A lower bound worked in full for PBr₂ with P–Br1 at 3.2 Å, (3e, 3o)

The model geometry is C2v, with these bond lengths in Å: each P–Br 2.21. Angle: Br1–P–Br2 104°. From there P–Br1 is set to 3.2 Å, the pieces moving rigidly. H is the Coulomb Hamiltonian of 3 electrons in the 3 natural orbitals of a ²A″ CASSCF/cc-pVDZ solution, with 41 inner orbitals (30 a′, 11 a″) kept full.

Orbitals (Cs labels; main atomic weights):
1 (a′): σ(P–Br1); Br1 4p 58%, P 3p 40%
2 (a″): P 3pπ
3 (a′): σ*(P–Br1); P 3p 54%, Br1 4p 41%

With E_pq = Σ_σ a†_pσ a_qσ, and leaving out the constant energy of the nuclei and inner orbitals, H = Σ h_pq E_pq + ½ Σ (pq|rs)(E_pq E_rs − δ_qr E_ps). The integrals below, rounded to whole millihartrees (mEh), define this finite model, whose lower bounds say nothing about the continuum. Those not related to them by permutation symmetry are zero.
h₁₁ = −930, h₂₂ = −891, h₃₃ = −841, h₁₃ = −32
(11|11) = 319, (22|22) = 410, (33|33) = 319, (11|22) = 249, (11|33) = 311, (22|33) = 282
(12|12) = 10, (13|13) = 126, (23|23) = 14
(11|13) = −34, (12|23) = 11, (13|22) = 99

Enclose its lowest doublet energy E by a trial state and a certificate short enough to check.

Energy bounds are rounded outwards (lower ones down, upper ones up), and floors on eigenvalues and the certificate's constant are rounded down. Gaps come from the printed energies.

The determinant Φ with occupations |210⟩ has E₀ = 2h₁₁ + h₂₂ + (11|11) + 2(11|22) − (12|12) = −1944. These orthogonal functions have its spin:
E₃₁²Φ/2, with coupling to Φ (13|13) = 126, lies −2h₁₁ + 2h₃₃ − (11|11) + (33|33) − 2(11|22) + 2(22|33) + (12|12) − (23|23) = 240 above it
E₃₂E₂₁Φ, with squared norm 2 and coupling to Φ h₁₃ + (11|13) + (12|23) + (13|22) = 44
On Φ and these, H − E₀ has the lower triangle [0; 126, 240; 44, 45, 140]. The coefficients 1, −0.41, −0.1 give E ≤ −1944 − 66.686/1.1881 ≤ −2000.12. Full CI, which is numerically exact, gives E ≤ −2002.572, so the correlation energy E₀ − E is 58.572 mEh.

On 3 electrons, H is a sum over pairs of K = (h + h′)/2 + v, where h and h′ act on the pair's two electrons and v is their repulsion. A doublet has on average 1.5 singlet and 1.5 triplet pairs. Each costs at least K's lowest eigenvalue for its spin (the D condition). The normalized pair 11 has 2×(−930)/2 + 319 = −611.0, and 12 has (−930 − 891)/2 + 249 ± 10. Here are K's blocks, as rounded lower triangles, each with a floor on its eigenvalues that was proved by exact elimination.
Singlet 11, 13, 22, 33: [−611.0; −70.7, −448.5; 10.0, 15.6, −481.0; 126.0, −22.6, 14.0, −522.0] ≥ −708.3
Singlet 12, 23: [−651.5; 94.0, −570.0] ≥ −713.3
Triplet 12, 23: [−671.5; −72.0, −598.0] ≥ −715.6
Triplet 13: −700.5
So E ≥ −1.5×713.3 − 1.5×715.6 ≥ −2143.4, a gap of 240% of the correlation energy.

Holes give the Q condition. The full shell has the Fock elements F₁₁ = −930 + 319 + 2×249 − 10 + 2×311 − 126 = 373, F₂₂ = −891 + 410 + 2×249 − 10 + 2×282 − 14 = 557, F₃₃ = −841 + 319 + 2×311 − 126 + 2×282 − 14 = 524 and F₁₃ = 121, and the energy tr(h + F) = −1208. Its 3 holes have −F for h and the same repulsion, and form 1.5 singlet and 1.5 triplet pairs.
Singlet 11, 13, 22, 33: [−54.0; −133.6, −11.5; 10.0, 15.6, −147.0; 126.0, −85.6, 14.0, −205.0] ≥ −277.4
Singlet 12, 23: [−206.0; 49.5, −244.5] ≥ −278.4
Triplet 12, 23: [−226.0; −27.5, −272.5] ≥ −285.3
Triplet 13: −263.5
So E ≥ −1208 − 1.5×278.4 − 1.5×285.3 ≥ −2053.6, a gap of 87%.

Subtracting squares first does better. Let γ_pq = ⟨E_pq⟩ and Γ_pq,rs = Σ_στ ⟨a†_pσ a†_qτ a_sτ a_rσ⟩ = Γ_qp,sr = Γ_rs,pq in a real state, so that ⟨H⟩ = Σ h_pq γ_pq + ½ Σ (pr|qs) Γ_pq,rs. ‖B‖² is ⟨B†B⟩ summed over any spin components, and P†_pq = a†_p↑a†_q↓ + a†_q↑a†_p↓ (one term if p = q).
s₁ = ‖P†₁₁ − 0.7P†₁₃ + 0.44P†₃₃‖² = 2.1736 − 1.49γ₁₁ − 0.6836γ₃₃ + 2.016γ₁₃ + 0.5Γ₁₁,₁₁ + 0.49Γ₁₃,₁₃ + 0.49Γ₁₃,₃₁ + 0.0968Γ₃₃,₃₃ − 1.4Γ₁₁,₁₃ + 0.44Γ₁₁,₃₃ − 0.616Γ₁₃,₃₃
s₂ = ‖E₁₂ + 0.45E₃₂‖² = 1.2025γ₂₂ + Γ₁₂,₂₁ + 0.2025Γ₂₃,₃₂ + 0.9Γ₁₂,₂₃
s₃ = ‖P†₁₃ + 0.58P†₁₁ + 0.27P†₃₃‖² = 2.4093 − 1.3364γ₁₁ − 1.0729γ₃₃ − 1.7γ₁₃ + 0.1682Γ₁₁,₁₁ + Γ₁₃,₁₃ + Γ₁₃,₃₁ + 0.03645Γ₃₃,₃₃ + 1.16Γ₁₁,₁₃ + 0.1566Γ₁₁,₃₃ + 0.54Γ₁₃,₃₃

In ⟨H⟩ − 162.2s₁ − 7.7s₂ − 14.8s₃, these coefficients change:
constant: −2.1736×162.2 − 2.4093×14.8 ≥ −388.22
γ₁₁: −930 + 1.49×162.2 + 1.3364×14.8 ≈ −668.54
γ₂₂: −891 − 1.2025×7.7 ≈ −900.26
γ₃₃: −841 + 0.6836×162.2 + 1.0729×14.8 ≈ −714.24
γ₁₃: −64 − 2.016×162.2 + 1.7×14.8 ≈ −365.84
Γ₁₁,₁₁: 159.5 − 0.5×162.2 − 0.1682×14.8 ≈ 75.91
Γ₁₂,₂₁: 10 − 7.7 = 2.3
Γ₁₃,₁₃: 311 − 0.49×162.2 − 14.8 ≈ 216.72
Γ₁₃,₃₁: 126 − 0.49×162.2 − 14.8 ≈ 31.72
Γ₂₃,₃₂: 14 − 0.2025×7.7 ≈ 12.44
Γ₃₃,₃₃: 159.5 − 0.0968×162.2 − 0.03645×14.8 ≈ 143.26
Γ₁₁,₁₃: −68 + 1.4×162.2 − 1.16×14.8 ≈ 141.91
Γ₁₁,₃₃: 126 − 0.44×162.2 − 0.1566×14.8 ≈ 52.31
Γ₁₂,₂₃: 22 − 0.9×7.7 = 15.07
Γ₁₃,₃₃: 0.616×162.2 − 0.54×14.8 ≈ 91.92
Sharing each, unrounded, among its equal moments gives new integrals, and a new K.
Singlet 11, 13, 22, 33: [−516.72; −29.00, −442.95; 10.00, 15.56, −490.26; 52.31, −64.34, 14.00, −427.72] ≥ −541.13
Singlet 12, 23: [−533.10; 15.08, −512.81] ≥ −541.13
Triplet 12, 23: [−537.70; −0.01, −537.69] ≥ −537.71
Triplet 13: at least −506.40
So E ≥ −388.22 − 1.5×541.13 − 1.5×537.71 = −2006.48, a gap of 6.7%, and with the short trial state −2006.48 ≤ E ≤ −2000.12.

What each square buys, with the weights optimized afresh each time:
square | E ≥ with those up to it | E ≥ with all but it
s₁ | −2018.5 | −2143.2
s₂ | −2008.3 | −2009.0
s₃ | −2006.5 | −2008.3

A semidefinite program over all squares of aa, a†a† and a†a (DQG) certifies −2005.15 (a gap of 4.4%, in 0.02 s). Adding T1 and T2′, the sums of two squares of cubic operators whose three-electron terms cancel, gives −2002.573 (exact but for rounding).